A particle in a polyomino of 13 squares with three partitions

A B C ·
D E F ·
G H I ·
J K L M

A to M are unit squares. Walls of zero thickness stand between A and B, between H and K and between I and L. Bound the lowest eigenvalue λ of the continuum −∇² in the lettered region, with ψ = 0 on its walls. How is the kinetic energy shared between the directions?

Bounds, including the ranges in percent, are rounded outwards (lower ones down, upper ones up). Gaps and those ranges come from the printed bounds.

Enlarging the region lowers λ, so the enclosing 4×4 box gives λ ≥ π²(1/16 + 1/16) ≥ 1.233. Rounding it into a disc of the same area 13 also lowers it (Faber–Krahn), so λ ≥ 2.4048²π/13 ≥ 1.397. Along a wall-to-wall chord of length ℓ, the kinetic energy is at least π²/ℓ² per unit probability. Summed over the axis-parallel chords through a point, 1/ℓ² is 1/16 + 1/16 = 1/8 in J; 1/16 + 1/9 = 25/144 in D and G; 1/9 + 1/9 = 2/9 in E, F, H and I; 1/9 + 1/4 = 13/36 in B and C; 1/16 + 1 = 17/16 in A, K, L and M. So λ ≥ π²/8 ≥ 1.233.

The inscribed 2×3 rectangle BCEFHI gives λ ≤ 13π²/36 ≤ 3.565. A better trial state mixes the normalized ground states of three rectangles, each extended by zero: u₁ on BCEFHI (2×3, level 3.565), u₂ on DEFGHI (3×2, level 3.565) and u₃ on ADGJ (1×4, level 10.49). Where they overlap, (∫uᵢuⱼ, ∫∇uᵢ·∇uⱼ) is (0.656, 1.44) for u₁u₂; (0.303, 0.521) for u₂u₃. These are rounded to the safe side, and ψ = 10u₁ + 10u₂ + u₃ has ∫ψ² ≥ 338.26 and ∫|∇ψ|² ≤ 1021.91, so λ ≤ 3.022.

Hersch's method gives each shared edge its own number p, and adds p∫ψ² over that edge to the energy on one side and −p∫ψ² on the other, which changes nothing in total. Each square then separates into intervals with these Robin coefficients at their ends (∞ at walls), and λ is at least the lowest square's level. The table gives each interval's two coefficients and its ground state, with rounded constants and coordinates measured within the square, and adds up the exact levels, each rounded down.

square | x ends: ground state | y ends: ground state | level ≥
A | (∞, ∞): sin(πx) | (−2.74, ∞): sinh(2.72(1−y)) | 9.869 − 7.378 = 2.491
B | (∞, 0.45): sin(1.81x) | (−1.26, ∞): sinh(0.907(1−y)) | 3.290 − 0.822 = 2.468
C | (−0.45, ∞): sin(1.22(1−x)) | (−0.65, ∞): sin(0.990(1−y)) | 1.479 + 0.979 = 2.458
D | (∞, −0.78): sin(0.795x) | (0.33, 2.74): sin(1.35(1−y) + 0.46) | 0.631 + 1.827 = 2.458
E | (0.78, 0.48): cos(1.06x − 0.63) | (0.38, 1.26): cos(1.15y − 0.32) | 1.123 + 1.322 = 2.445
F | (−0.48, ∞): sin(1.19(1−x)) | (0.5, 0.65): cos(1.02y − 0.46) | 1.407 + 1.043 = 2.450
G | (∞, −0.3): sin(1.35x) | (1.93, −0.33): sin(0.787y + 0.39) | 1.829 + 0.618 = 2.447
H | (0.3, 0.6): cos(0.905x − 0.32) | (∞, −0.38): sin(1.28y) | 0.819 + 1.645 = 2.464
I | (−0.6, ∞): sin(1.05(1−x)) | (∞, −0.5): sin(1.17y) | 1.108 + 1.358 = 2.466
J | (∞, 2.72): sin(2.42x) | (∞, −1.93): sinh(1.83y) | 5.834 − 3.364 = 2.470
K | (−2.72, 2.72): exp(−2.72x) | (∞, ∞): sin(πy) | −7.399 + 9.869 = 2.470
L | (−2.72, 2.74): sinh(2.72(1−x) + 2.8) | (∞, ∞): sin(πy) | −7.398 + 9.869 = 2.471
M | (−2.74, ∞): sinh(2.72(1−x)) | (∞, ∞): sin(πy) | −7.378 + 9.869 = 2.491

Hence λ ≥ 2.445, set by E. Subdividing tightens this. Each row below uses the optimal p on its grid for the lower bound, and Rayleigh–Ritz with piecewise biquadratic functions for the upper one. Graded parts grow as 1:3:5:… from both ends.

parts per side | numbers p | functions | lower | upper | gap/upper | time
1 | 15 | 31 | 2.454 | 2.685 | 8.6% | 7 ms
2 equal | 82 | 165 | 2.510 | 2.647 | 5.2% | 20 ms
4 equal | 372 | 745 | 2.555 | 2.631 | 2.9% | 30 ms
8 equal | 1576 | 3153 | 2.582 | 2.623 | 1.6% | 0.1 s
8 graded | 1576 | 3153 | 2.599 | 2.617 | 0.69% | 0.1 s
16 graded | 6480 | 12961 | 2.6095 | 2.6150 | 0.21% | 1.0 s

The certificate's 2.445 closes 86% of the gap between Faber–Krahn's 1.397 and the upper bound 2.6150.

Let T be the ground state's kinetic energy along the x axis. Multiplying that term by t is the same as dividing lengths along the axis by √t, and the new level is at most 2.6150 + (t − 1)T.

t | lower | upper | hence
0.25 | 1.5168 | 1.5226 | T ≤ 1.47
0.64 | 2.1084 | 2.1161 | T ≤ 1.41
0.81 | 2.3475 | 2.3558 | T ≤ 1.41
1.21 | 2.8853 | 2.8946 | T ≥ 1.28
1.44 | 3.1835 | 3.1931 | T ≥ 1.29
4 | 6.264 | 6.276 | T ≥ 1.21

With 2.6095 ≤ λ ≤ 2.6150, T is 49% to 55% of λ along x (the best trial state has 51.5%).